Eleven impenetrable particles of unequal masses

Point particles of masses 2, 1, 6, 2, 4, 3, 1, 3, 4, 2 and 6 keep that order in a hard box of length 1. H = −Σ(1/mᵢ)∂ᵢ², and ψ vanishes at every contact, so this is a billiard in an 11-simplex. Bound its ground energy E, in units of π².

Bounds are rounded outwards (lower ones down, upper ones up). Percentages come from the printed bounds.

Equal masses m are free fermions with E = 506/m, and adding mass lowers E, so 253/3 ≤ E ≤ 506.

Let s₀, …, s₁₁ be the gaps. Their product φ is positive, and its local energy Hφ/φ, whose minimum is a lower bound (Barta), is 1/(s₀s₁) + 2/(s₁s₂) + 1/(3s₂s₃) + 1/(s₃s₄) + 1/(2s₄s₅) + 2/(3s₅s₆) + 2/(s₆s₇) + 2/(3s₇s₈) + 1/(2s₈s₉) + 1/(s₉s₁₀) + 1/(3s₁₀s₁₁). Apply AM–GM with the weights (6, 8, 2, 7, 4, 4, 8, 4, 4, 6, 4)/57. The resulting monomial is least at s = (6, 14, 10, 9, 11, 8, 12, 12, 8, 10, 10, 4)/114, so π²E ≥ 8×57³/(4⁴·6⁶·8³²·9⁹·10³⁰·11¹¹·12⁴⁶·14²¹·16⁸·24⁴)^(1/57), or E ≥ 128.3.

Dropping the kinetic energy of every (k + 1)-th particle turns it into a wall that may stand anywhere. A block between walls costs e/length², and by Hölder the blocks together cost at least (Σ∛e)³. Unequal blocks are triangles and tetrahedra, certified by finite elements. Their e and all cube roots are rounded down.

k | frozen particles | blocks' masses and e | cost
1 | 1, 3, 5, 7, 9, 11 | (1) 1; (2) 1/2; (3) 1/3; (3) 1/3; (2) 1/2 | (1 + 0.793 + 0.693 + 0.693 + 0.793)³ ≥ 62.66
1 | 2, 4, 6, 8, 10 | (2) 1/2; (6) 1/6; (4) 1/4; (1) 1; (4) 1/4; (6) 1/6 | (0.793 + 0.550 + 0.629 + 1 + 0.629 + 0.550)³ ≥ 71.52
2 | 1, 4, 7, 10 | (1, 6) 2.475; (4, 3) 1.450; (3, 4) 1.450; (6) 1/6 | (1.352 + 1.131 + 1.131 + 0.550)³ ≥ 72.19
2 | 2, 5, 8, 11 | (2) 1/2; (6, 2) 1.555; (3, 1) 3.111; (4, 2) 1.821 | (0.793 + 1.158 + 1.459 + 1.221)³ ≥ 99.31
2 | 3, 6, 9 | (2, 1) 3.643; (2, 4) 1.821; (1, 3) 3.111; (2, 6) 1.555 | (1.538 + 1.221 + 1.459 + 1.158)³ ≥ 155.3
3 | 1, 5, 9 | (1, 6, 2) 7.398; (3, 1, 3) 7.028; (2, 6) 1.555 | (1.948 + 1.915 + 1.158)³ ≥ 126.5
3 | 2, 6, 10 | (2) 1/2; (6, 2, 4) 3.962; (1, 3, 4) 6.752; (6) 1/6 | (0.793 + 1.582 + 1.890 + 0.550)³ ≥ 111.6
3 | 3, 7, 11 | (2, 1) 3.643; (2, 4, 3) 5.043; (3, 4, 2) 5.043 | (1.538 + 1.714 + 1.714)³ ≥ 122.4
3 | 4, 8 | (2, 1, 6) 6.729; (4, 3, 1) 6.752; (4, 2, 6) 3.962 | (1.887 + 1.890 + 1.582)³ ≥ 153.9

Each particle moves in k of its k + 1 rows, so E ≥ 62.66 + 71.52 ≥ 134.1, E ≥ (72.19 + 99.31 + 155.3)/2 ≥ 163.4 and E ≥ (126.5 + 111.6 + 122.4 + 153.9)/3 ≥ 171.4. From above, try Πsᵃ, with a power a for each gap.

gap | adjacent Σ1/m | a | Σ(1/m)/(2a − 1) | mean s
s₀ | 1/2 | 5/4 | 1/3 | 3.5/47.5 = 0.074
s₁ | 1/2 + 1 = 3/2 | 7/4 | 3/5 | 4.5/47.5 = 0.095
s₂ | 1 + 1/6 = 7/6 | 7/4 | 7/15 | 4.5/47.5 = 0.095
s₃ | 1/6 + 1/2 = 2/3 | 3/2 | 1/3 | 4/47.5 = 0.084
s₄ | 1/2 + 1/4 = 3/4 | 3/2 | 3/8 | 4/47.5 = 0.084
s₅ | 1/4 + 1/3 = 7/12 | 5/4 | 7/18 | 3.5/47.5 = 0.074
s₆ | 1/3 + 1 = 4/3 | 7/4 | 8/15 | 4.5/47.5 = 0.095
s₇ | 1 + 1/3 = 4/3 | 7/4 | 8/15 | 4.5/47.5 = 0.095
s₈ | 1/3 + 1/4 = 7/12 | 5/4 | 7/18 | 3.5/47.5 = 0.074
s₉ | 1/4 + 1/2 = 3/4 | 3/2 | 3/8 | 4/47.5 = 0.084
s₁₀ | 1/2 + 1/6 = 2/3 | 3/2 | 1/3 | 4/47.5 = 0.084
s₁₁ | 1/6 | 1 | 1/6 | 3/47.5 = 0.063

With Σ(2a + 1) = 47.5 and the fourth column's sum, Dirichlet's integral gives π²E ≤ 46.5×45.5×(869/180)/4. A polynomial factor improves on it:

degree | terms | E ≤ | excess over 171.4 | time
0 | 1 | 258.8 | 51% | 10 ms
1 | 12 | 254.0 | 48% | 10 ms
2 | 78 | 235.5 | 37% | 20 ms
3 | 364 | 229.8 | 34% | 0.3 s

So 171.4 ≤ E ≤ 229.8, where the lower bound is that of k = 3. The last trial state has the mean gaps (0.072, 0.103, 0.096, 0.080, 0.083, 0.076, 0.100, 0.100, 0.076, 0.082, 0.079, 0.053).